First stop band of a dielectric stack of two layers

An infinite stack of period 1 has thicknesses d = 0.6 and 0.4 and permittivities ε = 2 and 4. Let ν be the period over the vacuum wavelength, and λ = (2πν)². At normal incidence −(p u′)′ = λ w u, with p = 1 and w = ε. Bound the edges ν₁ and ν₂ of the first gap.

Bounds are rounded outwards (lower ones down, upper ones up). Percentages come from the printed numbers, and those after “at least” are rounded down.

The edges are the two lowest antiperiodic eigenvalues λⱼ = 1/xⱼ, and by Hadamard's theorem the period's transfer matrix has (2 + tr T)/4 = Π(1 − λxⱼ). A layer with r = d/p, m = wd and φ² = λrm multiplies (u, pu′) by [[cos φ, r sin φ/φ], [−λm sin φ/φ, cos φ]]. The running product T is a power series with exact rational coefficients, shown here cut short and rounded:

through layer | r | m | T₁₁ | T₁₂ | T₂₁ | T₂₂
1 | 0.6 | 1.2 | 1 − 0.36λ + 0.0216λ² | 0.6 − 0.072λ | −1.2λ + 0.144λ² | 1 − 0.36λ + 0.0216λ²
2 | 0.4 | 1.6 | 1 − 1.16λ + 0.26267λ² | 1 − 0.45067λ | −2.8λ + 1.2747λ² | 1 − 1.64λ + 0.37147λ²

The full, unrounded product has
(2 + tr T)/4 ≈ 1 − 0.7 λ + 0.1585333 λ² − 0.01436124 λ³ + 0.0006969422 λ⁴ − 2.104491×10⁻⁵ λ⁵ + …

The xⱼ are the Green's operator's eigenvalues, all positive, and Newton's identities give its traces sₙ = Σ xⱼⁿ:
s₁ = Σr Σm/4 = 1×2.8/4 = 0.7
s₂ ≈ 0.7 s₁ − 0.1585333 × 2 ≈ 0.1729334
s₃ ≈ 0.7 s₂ − 0.1585333 s₁ + 0.01436124 × 3 ≈ 0.05316379
s₄ ≈ 0.7 s₃ − 0.1585333 s₂ + 0.01436124 s₁ − 0.0006969422 × 4 ≈ 0.01706405
s₅ ≈ 0.7 s₄ − 0.1585333 s₃ + 0.01436124 s₂ − 0.0006969422 s₁ + 2.104491×10⁻⁵ × 5 ≈ 0.005617507

Since x₁ ≤ s₁, ν₁ ≥ 0.190 (Lyapunov, Krein). The ratio sₙ/sₙ₋₁ bounds x₁ from below, being a weighted mean of the xⱼ. Likewise the roots of (s₃ − xs₂)(s₅ − xs₄) = (s₄ − xs₃)² are Ritz values, and bound x₁ and x₂ from below. From these s₂ to s₅, x² − 0.515954x + 0.0599424 ≈ 0, so x₁ ≥ 0.33927 and x₂ ≥ 0.176. Each leaves less of s₅ for the other: x₁⁵ + x₂⁵ ≤ s₅, with x₂ ≤ x₁, gives x₁ ≤ 0.35258 and x₂ ≤ 0.258. The exact traces confirm all four. Without rounding, in terms of ν = 1/(2π√x), and ending at other traces, against a true gap of about 0.06651 (uncertified, from the roots of 2 + tr T):

last trace | ν₁ | ν₂ | share of the gap proved
1 | ≥ 0.190 | ≥ 0.269 | none
2 | [0.246, 0.321] | ≥ 0.293 | none
3 | [0.259, 0.288] | ≥ 0.296 | 12.0%
4 | [0.264, 0.280] | [0.301, 0.694] | 31.6%
5 | [0.2680, 0.2733] | [0.313, 0.379] | 59.7%
6 | [0.26976, 0.27045] | [0.330, 0.342] | 89.5%
7 | [0.270010, 0.270074] | [0.3355, 0.3373] | 98.4%
8 | [0.2700337, 0.2700395] | [0.33640, 0.33665] | 99.8%
9 | [0.2700358, 0.2700364] | [0.336529, 0.336564] | 99.97%

Nine traces take 18 ms and forbid 0.2700364 < ν < 0.336529, a band 22% as wide as its central frequency. By their upper bounds, the two edges supply at least 49% and 31% of s₁, and 78% and 21% of s₃. The travel time is Σ√(rm) ≈ 0.849 + 0.800, so Bragg's condition gives ν ≈ 0.303, inside the gap.